Weighted clusters for the spin-1 bilinear-biquadratic model on the tetragonal lattice, J = (1, 0.2), b = 0.2

Spins 1 sit on the infinite tetragonal lattice (square layers in a simple stack). Its 3D cell has one site (A), and A(1,0,0) is A shifted by (1,0,0) cells. Each cell's three bonds form two symmetry classes:
class 1, J₁ = 1: A–A(1,0,0), A–A(0,1,0) (in a layer, making sheets)
class 2, J₂ = 0.2: A–A(0,0,1) (between layers, making chains)
H = Σ J [Sᵢ·Sⱼ + b (Sᵢ·Sⱼ)²] counts each bond once, with b = 0.2 and ħ = 1. Bound the ground-state energy per site, e.

Bounds are rounded outwards (lower ones down, upper ones up), and a tiny safety margin can shift even round values. Gaps and percentages come from the printed numbers.

Let c₁, c₂ be the means of ⟨S·S⟩ over each class and q₁, q₂ those of ⟨(S·S)²⟩ over each class. Then e = 2c₁ + 0.2 c₂ + 0.4 q₁ + 0.04 q₂. One bond has S·S = −2, −1, 1 at total spin 0, 1, 2, with levels −1.2, −0.8, 1.2 in class 1; −0.24, −0.16, 0.24 in class 2. Term by term, e ≥ −2 × 1.2 − 0.24 = −2.6400.

Any state bounds e from above. These repeat a unit along the given cell vectors, perhaps with commuting or disjoint gates on top, so that interval arithmetic can evaluate them on the infinite lattice.
optimized unit | repeated by | e ≤
two unentangled spins | (1,1,0) (1,0,1) (0,1,1) | −1.32 + 10⁻⁶
one 10-site and one 6-site cluster | (2,−1,−1) (1,2,1) (0,2,−2) | −1.4522
one 10-site and one 6-site cluster joined by four 3-site and one 2-site gate | (2,2,0) (2,−1,1) (1,−1,−2) | −1.5221

For Anderson's cluster bound, spread one cell's total couplings, 2 for c₁, 0.2 for c₂, 0.4 for q₁ and 0.04 for q₂, over the matching terms in a cluster, to make an operator W. Averaged over its symmetry copies, ⟨W⟩ = e in the ground state, so e ≥ λ for its lowest eigenvalue λ. The weights can be tuned, and other terms added with weights that cancel over equivalent places, since neither changes that average. These are six of 31 clusters tried with tuned weights, each the best trade-off of bound and simplicity in its size range, except V, picked as a weaker contrast:
I, a class-2 bond with two of its ten neighbours: A, A(0,0,1), A(0,1,0), A(0,−1,0)
II, A with four of its six neighbours: A, A(0,0,1), A(0,0,−1), A(0,1,0), A(0,−1,0)
III, A with its six neighbours: A, A(0,0,1), A(0,0,−1), A(1,0,0), A(−1,0,0), A(0,1,0), A(0,−1,0)
IV, a class-2 bond with six of its ten neighbours: A, A(0,0,1), A(−1,0,0), A(−1,0,1), A(1,0,0), A(1,0,1), A(0,1,0), A(0,−1,0)
V, a hexagon with two of its 20 neighbours: A, A(1,0,0), A(1,1,0), A(1,1,1), A(0,1,1), A(0,0,1), A(0,1,0), A(1,0,1)
VI, a class-2 bond with eight of its ten neighbours: A, A(0,0,1), A(1,0,0), A(−1,0,0), A(0,1,0), A(0,−1,0), A(1,0,1), A(−1,0,1), A(0,1,1), A(0,−1,1)

The table has certified lower bounds on e, with the number of free weights in brackets. The gap is from a row's best bound to the best trial state's energy, relative to 2.1088, that state's depth below the infinite-temperature energy 44/75.
cluster | sites | bonds by class | equal weights | tuned weights | added pair terms | added four-site terms | gap | seconds
I | 4 | 2+1 | −2.0287 | none free | none free | none free | 24% | <0.1
II | 5 | 2+2 | −2.0195 | none free | none free | none free | 24% | <0.1
III | 7 | 4+2 | −1.6901 | none free | none free | none free | 8.0% | 0.1
IV | 8 | 6+3 | −1.8279 | −1.6950 (6) | −1.6874 (14) | −1.6873 (33) | 7.8% | 2
V | 8 | 8+4 | −1.9768 | none free | none free | none free | 22% | 0.1
VI | 10 | 8+5 | −1.7422 | −1.6873 (2) | none free | not run | 7.8% | 2
On IV, tuned weights close 43% of the gap from −1.8279, added pair terms 2.5% and added four-site terms 0.033%. The 7 sites of III beat the 8 of V by 0.2867.

Number the sites of III from 1 to 7. Equal weights put 0.5 for c₁ on 1–4, 1–5, 1–6, 1–7; 0.1 for c₂ on 1–2, 1–3; 0.1 for q₁ on 1–4, 1–5, 1–6, 1–7; 0.02 for q₂ on 1–2, 1–3. For total Sᶻ = 3, 4, 5, 6, 7, W's lowest levels are −1.6900, −1.6900, −1.6900, −0.0289, 2.6400, and no other sector goes below the least of them. Interval Cholesky factorization proves W ≥ −1.6901, so e ≥ −1.6901.

The best lower bound is the table's entry for IV with added four-site terms, whose certificate isn't printed. So −1.6873 ≤ e ≤ −1.5221, which is 0.2021 to 0.3673 below the unentangled state's −1.32. Diagonalizing 12 sites with periods (2,0,−1) (1,1,2) (0,2,−1) gives an uncertified −1.3244, which the upper bound rules out for the infinite lattice.
uncertified mean | optimum of cluster IV | best trial state | difference × coefficient in e
c₁ | −1.2168 | −1.1366 | 0.1604
c₂ | −1.0622 | −0.8513 | 0.0422
q₁ | 2.1917 | 2.1172 | −0.0298
q₂ | 2.0543 | 1.8627 | −0.0077
The last column adds up to 0.1651, which differs from cluster IV's gap of 0.1652 owing to rounding.

Reusing cluster III, without added terms, at other values of b gives these bounds, beside its uncertified means:
b | e ≥ | c₁ | c₂ | q₁ | q₂
−0.4 | −4.6738 | −1.23 | −0.85 | 2.36 | 1.88
−0.2 | −3.6604 | −1.24 | −0.87 | 2.33 | 1.89
0 | −2.6635 | −1.24 | −0.88 | 2.28 | 1.89
0.4 | −0.7501 | −1.21 | −0.87 | 2.11 | 1.87
0.6 | 0.0936 | −0.84 | −0.58 | 1.42 | 1.63
1 | 1.2311 | −0.59 | −0.08 | 1.09 | 1.19
Used as a trial state at another b, the original ground state has energy e + (2q₁ + 0.2 q₂)(b − 0.2), which can't be below that row's bound. Since e ≤ −1.5221, b = 0.6 gives 2q₁ + 0.2 q₂ ≥ (0.0936 + 1.5221)/0.4 ≥ 4.039 and b = −0.4 gives 2q₁ + 0.2 q₂ ≤ (−4.6738 + 1.5221)/(−0.6) ≤ 5.253.